Ising model on the compressed body-centred tetragonal lattice, with J₁, J₂, J₃, J₄, J₅ and J₆

The infinite compressed body-centred tetragonal lattice consists of the integer points (x, y, z) with all three coordinates even or all odd, with metric R² = 2x² + 2y² + z². Each site has a spin σ = ±1, and H = Σ J σᵢσⱼ, counting each pair once, with couplings labelled by symmetry class.

class | R² | example | pairs per site
1 | 4 | (0,0,0) to (0,0,2) | 1
2 | 5 | (0,0,0) to (1,1,1) | 4
3 | 8 | (0,0,0) to (2,0,0) | 2
4 | 12 | (0,0,0) to (2,0,2) | 4
5 | 13 | (0,0,0) to (1,1,3) | 4
6 | 16 | (0,0,0) to (2,2,0), Δz = 0 | 2

Bound the ground-state energy per site, E₀, for (J₁, J₂, J₃, J₄, J₅, J₆) = (10, 9, −3, 1, −1, 2), (12, −10, 5, 1, 4, −3), (4, 1, 3, 2, 4, −2), (8, −4, 5, 5, −7, 2) and (3, 2, −1, 1, 1, −1).

With spatial averages C = ⟨σᵢσⱼ⟩, the energy per site is E = J₁C₁ + 4J₂C₂ + 2J₃C₃ + 4J₄C₄ + 4J₅C₅ + 2J₆C₆. An inequality that holds in every state of a small cluster can be averaged over all the cluster's symmetry images. That makes it a linear constraint on these moments in any configuration, periodic or not. Below, a, b, c, … are the values on a cluster's sites, in order, and brackets give the classes of their pairs. Each step adds a constraint that the last optimum violates, and minimizes E again. The steps were picked from a wider search, with the final certificate known.

For (10, 9, −3, 1, −1, 2), E = 10C₁ + 36C₂ − 6C₃ + 4C₄ − 4C₅ + 4C₆. Term by term, E ≥ −64 at the moments (C₁, C₂, C₃, C₄, C₅, C₆) = (−1, −1, 1, −1, 1, −1).
On the triangle a (0,0,0), b (1,1,1), c (0,0,2) [ac in class 1; ab, bc in 2], ⟨(a+b+c)²⟩ = 3 + 2C₁ + 4C₂ ≥ 1, as the sum is odd, so L₁ = 1 + C₁ + 2C₂ ≥ 0. It was −2 at the last optimum; now linear programming gives E ≥ −44 at (1, −1, 1, −1, 1, −1).
On the triangle a (0,0,0), b (2,2,0), c (1,1,1) [ac, bc in 2; ab in 6], (a+b+c)² ≥ 1 gives L₂ = 1 + 2C₂ + C₆ ≥ 0. It was −2; now E ≥ −36 at (1, −1, 1, −1, 1, 1).
On (0,0,0), (1,1,1), (2,0,2) [ab, bc in 2; ac in 4], (a+b+c)² ≥ 1 gives L₃ = 1 + 2C₂ + C₄ ≥ 0. It was −2; now E ≥ −28 at (−1, 0, 1, −1, 1, −1).
On (0,0,0), (2,0,0), (0,2,0) [ab, ac in 3; bc in 6], (b+c−a)² ≥ 1 gives L₄ = 1 − 2C₃ + C₆ ≥ 0. It was −2, but (1, −1, 1, 1, 1, 1) still reaches −28.
On (0,0,−2), (2,0,0), (1,1,1) [bc in 2; ab in 4; ac in 5], (b+c−a)² ≥ 1 gives L₅ = 1 + C₂ − C₄ − C₅ ≥ 0. It was −2; now E ≥ −24 at (−1/3, −1/3, 1/3, −1/3, 1, −1/3).
On (0,0,0), (2,2,0), (1,1,3) [ac, bc in 5; ab in 6], (a+b−c)² ≥ 1 gives L₆ = 1 − 2C₅ + C₆ ≥ 0. It was −4/3; now E ≥ −23 at (0, −1/2, 1/2, 0, 1/2, 0).
The certificate is E + 23 = 10L₁ + (1/4)L₂ + (13/2)L₃ + 3L₄ + (5/2)L₅ + (3/4)L₆, in which no term is negative. From above, a search of periodic cells suggests σ = −1 only where 3x − z ≡ 0, 2 mod 8 (4-site cell). Per cell 2 of 4, 12 of 16, 2 of 8, 8 of 16, 4 of 16 and 4 of 8 pairs are antiparallel, which matches the optimum, so E₀ = −23.
Relative to the ordering energy (a uniformly random configuration’s energy minus this one’s), 23, the gap went 178%, 91%, 57%, 22%, 22%, 4.3%, 0, and dropping one constraint reopens it to 74% (L₁), 1.4% (L₂), 57% (L₃), 13% (L₄), 22% (L₅) or 4.3% (L₆). For general couplings the multipliers are J₁ on L₁, (2J₂ + 3J₃ + 6J₅ + 6J₆ − J₁ − 4J₄)/4 on L₂, (2J₂ + 4J₄ − J₁ − J₃ − 2J₅ − 2J₆)/2 on L₃, −J₃ on L₄, (2J₂ − J₁ − J₃ − 4J₄ − 2J₅ − 2J₆)/2 on L₅ and (J₁ − 2J₂ + J₃ + 4J₄ − 6J₅ + 2J₆)/4 on L₆. Varying J₅ alone, the proof holds for −7/6 ≤ J₅ ≤ −1/2. Below −7/6 the structure is beaten by σ = +1 only where z ≡ 0 mod 3 (3-site cell), with moments (−1/3, −1/3, 1, −1/3, 1, 1). Above −1/2 it is beaten by σ = −1 only where x ≡ 0 mod 2 (2-site cell), with moments (1, −1, 1, 1, −1, 1).

For (12, −10, 5, 1, 4, −3), E = 12C₁ − 40C₂ + 10C₃ + 4C₄ + 16C₅ − 6C₆. With L₁ to L₆, E ≥ −88 at (−1, 1, −1, −1, −1, 1).
On the sites of L₁, (a−b+c)² ≥ 1 gives L₇ = 1 + C₁ − 2C₂ ≥ 0. It was −2; now E ≥ −64 at (1, 1, −1, −1, −1, 1).
On (0,0,0), (2,0,0), (1,1,3) [ab in 3; ac, bc in 5], (a+b+c)² ≥ 1 gives L₈ = 1 + C₃ + 2C₅ ≥ 0. It was −2; now E ≥ −48 at (1, 1, −1, −1, 0, 1).
On the sites of L₃, (a−b+c)² ≥ 1 gives L₉ = 1 − 2C₂ + C₄ ≥ 0. It was −2; now E ≥ −40 at (1, 1, −1, 1, 0, 1).
On (0,0,0), (2,0,0), (1,1,1) [ac, bc in 2; ab in 3], (a+b−c)² ≥ 1 gives L₁₀ = 1 − 2C₂ + C₃ ≥ 0. It was −2; now E ≥ −36 at (1, 1, 1, 1, −1, 1).
On the sites of L₅, (a−b+c)² ≥ 1 gives L₁₁ = 1 − C₂ − C₄ + C₅ ≥ 0. It was −2; now E ≥ −34 at (0, 1/2, 0, 0, −1/2, 1).
On a (0,0,0), b (2,0,0), c (0,0,2), d (1,−1,3), e (1,1,3) [ac in 1; cd, ce in 2; ab, de in 3; bc in 4; ad, ae, bd, be in 5], ⟨(a+b−c+d+e)²⟩ = 5 − 2C₁ − 4C₂ + 4C₃ − 2C₄ + 8C₅ ≥ 1, so L₁₂ = 2 − C₁ − 2C₂ + 2C₃ − C₄ + 4C₅ ≥ 0. It was −1; now E ≥ −100/3 at (−1/3, 1/3, −1/3, −1/3, −1/3, 1).
On a (0,0,0), b (2,0,0), c (1,1,1), d (0,0,2), e (2,0,2) [ad, be in 1; ac, bc, cd, ce in 2; ab, de in 3; ae, bd in 4], ⟨(a+b−c+d+e)²⟩ = 5 + 4C₁ − 8C₂ + 4C₃ + 4C₄ ≥ 1, so L₁₃ = 1 + C₁ − 2C₂ + C₃ + C₄ ≥ 0. It was −2/3; now E ≥ −32 at (−1/3, 1/3, 1/3, −1/3, −2/3, 1).
The certificate is E + 32 = 12L₇ + 4L₈ + 4L₉ + 2L₁₂ + 2L₁₃ + 6(1 − C₆). Take σ = −1 only where 3x + 3y + z ≡ 0, 1, 2, 3, 7, 8 mod 12 (12-site cell). Per cell 8 of 12, 16 of 48, 8 of 24, 32 of 48, 40 of 48 and 0 of 24 pairs are antiparallel, which matches the optimum, so E₀ = −32.
Relative to the ordering energy, 32, the gap went 175%, 100%, 50%, 25%, 13%, 6.3%, 4.2%, 0, and dropping one constraint reopens it to 21% (L₇), 5.0% (L₈), 13% (L₉), 6.3% (L₁₂) or 4.2% (L₁₃). The simpler choice of σ = −1 only where z ≡ 0, 1, 2 mod 6 (6-site cell) has moments (−1/3, 1/3, 1, −1/3, −1, 1), so the certificate's nonzero term is L₁₃ = 2/3, and it lies 2·(2/3) = 4/3 above the lower bound.

For (4, 1, 3, 2, 4, −2), E = 4C₁ + 4C₂ + 6C₃ + 8C₄ + 16C₅ − 4C₆. With L₁ to L₁₃, E ≥ −26 at (−1, 0, 1, −1, −1, 1).
On the sites of L₅, (a+b+c)² ≥ 1 gives L₁₄ = 1 + C₂ + C₄ + C₅ ≥ 0. It was −1; now E ≥ −58/3 at (−1, 0, 1/3, −1/3, −2/3, 1).
On (0,0,−2), (0,0,0), (1,1,1) [ab in 1; bc in 2; ac in 5], (a+b+c)² ≥ 1 gives L₁₅ = 1 + C₁ + C₂ + C₅ ≥ 0. It was −2/3; now E ≥ −18 at (−1/2, −1/4, −1/2, −1/2, −1/4, 1).
On (0,0,0), (2,0,0), (0,0,2) [ac in 1; ab in 3; bc in 4], (a+b+c)² ≥ 1 gives L₁₆ = 1 + C₁ + C₃ + C₄ ≥ 0. It was −1/2, but (−1/2, 0, 0, −1/2, −1/2, 1) still reaches −18.
On the sites of L₁₂, ⟨(a+b+c+d+e)²⟩ = 5 + 2C₁ + 4C₂ + 4C₃ + 2C₄ + 8C₅ ≥ 1, so L₁₇ = 2 + C₁ + 2C₂ + 2C₃ + C₄ + 4C₅ ≥ 0. It was −1; now E ≥ −50/3 at (−1/3, 1/3, 1, −1/3, −1, 1).
The certificate is E + 50/3 = (2/3)L₇ + 2L₉ + (8/3)L₁₄ + (10/3)L₁₇ + (2/3)(1 − C₃) + 4(1 − C₆). Take σ = −1 only where z ≡ 0, 1, 2 mod 6 (6-site cell). Per cell 4 of 6, 8 of 24, 0 of 12, 16 of 24, 24 of 24 and 0 of 12 pairs are antiparallel, which matches the optimum, so E₀ = −50/3.
Relative to the ordering energy, 50/3, the gap went 56%, 16%, 8.0%, 8.0%, 0, and dropping one constraint reopens it to 3.2% (L₉), 8.0% (L₁₄) or 8.0% (L₁₇). Dropping just L₇ costs nothing. For general couplings the multipliers are (4J₁ + 2J₂ + 4J₄ − 6J₅)/3 on L₇, 2J₅ − J₁ − 2J₂ on L₉, (4J₁ + 8J₂ + 16J₄ − 12J₅)/3 on L₁₄, (6J₅ − J₁ − 2J₂ − 4J₄)/3 on L₁₇, (12J₅ − 2J₁ − 4J₂ − 6J₃ − 8J₄)/3 on (1 − C₃) and −2J₆ on (1 − C₆). Varying J₂ alone, the proof holds for 0 ≤ J₂ ≤ 3/2. Above 3/2 the structure is beaten by σ = −1 only where 5x + 5y + 2z ≡ 0, 2, 4, 12, 14 mod 20 (10-site cell), with moments (−3/5, 1/5, 3/5, −3/5, −3/5, 1).

For (8, −4, 5, 5, −7, 2), E = 8C₁ − 16C₂ + 10C₃ + 20C₄ − 28C₅ + 4C₆. With L₁ to L₁₇, E ≥ −46 at (1, 0, −1, −1, 1, 1).
On the sites of L₅, (a+b−c)² ≥ 1 gives L₁₈ = 1 − C₂ + C₄ − C₅ ≥ 0. It was −1; now E ≥ −34 at (0, 0, −1, 0, 1, 1).
On the sites of L₈, (a+b−c)² ≥ 1 gives L₁₉ = 1 + C₃ − 2C₅ ≥ 0. It was −2; now E ≥ −86/3 at (−1, 0, 1/3, −1/3, 2/3, 1/3).
On the sites of L₁₅, (a+b−c)² ≥ 1 gives L₂₀ = 1 + C₁ − C₂ − C₅ ≥ 0. It was −2/3; now E ≥ −28 at (−1/2, 0, 0, −1/2, 1/2, 0).
On a (1,1,−1), b (0,0,0), c (2,2,0), d (2,0,2), e (0,2,2) [ab, ac in 2; bd, be, cd, ce in 4; ad, ae in 5; bc, de in 6], ⟨(b+c+d+e−a)²⟩ = 5 − 4C₂ + 8C₄ − 4C₅ + 4C₆ ≥ 1, so L₂₁ = 1 − C₂ + 2C₄ − C₅ + C₆ ≥ 0. It was −1/2; now E ≥ −26 at (−3/5, −1/5, 1/5, −3/5, 3/5, 3/5).
On the sites of L₁₃, ⟨(a+b+c+d+e)²⟩ = 5 + 4C₁ + 8C₂ + 4C₃ + 4C₄ ≥ 1, so L₂₂ = 1 + C₁ + 2C₂ + C₃ + C₄ ≥ 0. It was −2/5, but (−1/2, 0, 0, −1/2, 1/2, 1/2) still reaches −26.
On the sites of L₁₂, ⟨(a+b+c−d−e)²⟩ = 5 + 2C₁ − 4C₂ + 4C₃ + 2C₄ − 8C₅ ≥ 1, so L₂₃ = 2 + C₁ − 2C₂ + 2C₃ + C₄ − 4C₅ ≥ 0. It was −1; now E ≥ −22 at (−2/3, 0, 1/3, −2/3, 1/3, 2/3).
The certificate is E + 22 = 6L₁₈ + 2L₂₀ + 4L₂₁ + 2L₂₂ + 4L₂₃. Take σ = −1 only where 3x + 3y − 2z ≡ 0, 2, 6, 8, 14 mod 20 (10-site cell). Per cell 8 of 10, 24 of 40, 4 of 20, 32 of 40, 8 of 40 and 4 of 20 pairs are antiparallel, and the moments are (−3/5, −1/5, 3/5, −3/5, 3/5, 3/5), so E₀ = −22.
Relative to the ordering energy, 22, the gap went 109%, 55%, 30%, 27%, 18%, 18%, 0, and dropping one constraint reopens it to 5.5% (L₁₈), 3.6% (L₂₀), 18% (L₂₁), 2.6% (L₂₂) or 18% (L₂₃). The simpler choice of σ = −1 only where 3x − z ≡ 0, 2, 6, 12 mod 16 (8-site cell) has moments (−1/2, −1/4, 3/4, −1/2, 3/4, 1/2), so the certificate's nonzero term is L₂₂ = 1/4, and it lies 2·(1/4) = 1/2 above the lower bound.

For (3, 2, −1, 1, 1, −1), E = 3C₁ + 8C₂ − 2C₃ + 4C₄ + 4C₅ − 2C₆. With L₁ to L₂₃, E ≥ −11 at (−1, 0, 1, −1, 0, 1).
The certificate is E + 11 = 2L₁ + 4L₁₄ + (1 + C₁) + 2(1 − C₃) + 2(1 − C₆). Take σ = −1 only where z ≡ 0, 1 mod 4 (4-site cell). Per cell 4 of 4, 8 of 16, 0 of 8, 16 of 16, 8 of 16 and 0 of 8 pairs are antiparallel, which matches the optimum, so E₀ = −11.
Relative to the ordering energy, 11, dropping one constraint reopens the gap to 6.1% (L₁₄). Dropping just L₁ costs nothing. For general couplings the multipliers are 2J₂ − 2J₅ on L₁, 4J₅ on L₁₄, J₁ − 2J₂ + 2J₅ on (1 + C₁), −2J₃ on (1 − C₃), 4J₄ − 4J₅ on (1 + C₄) and −2J₆ on (1 − C₆). Varying J₆ alone, the proof holds for J₆ ≤ 0.

The searches whose results were kept took 1 s.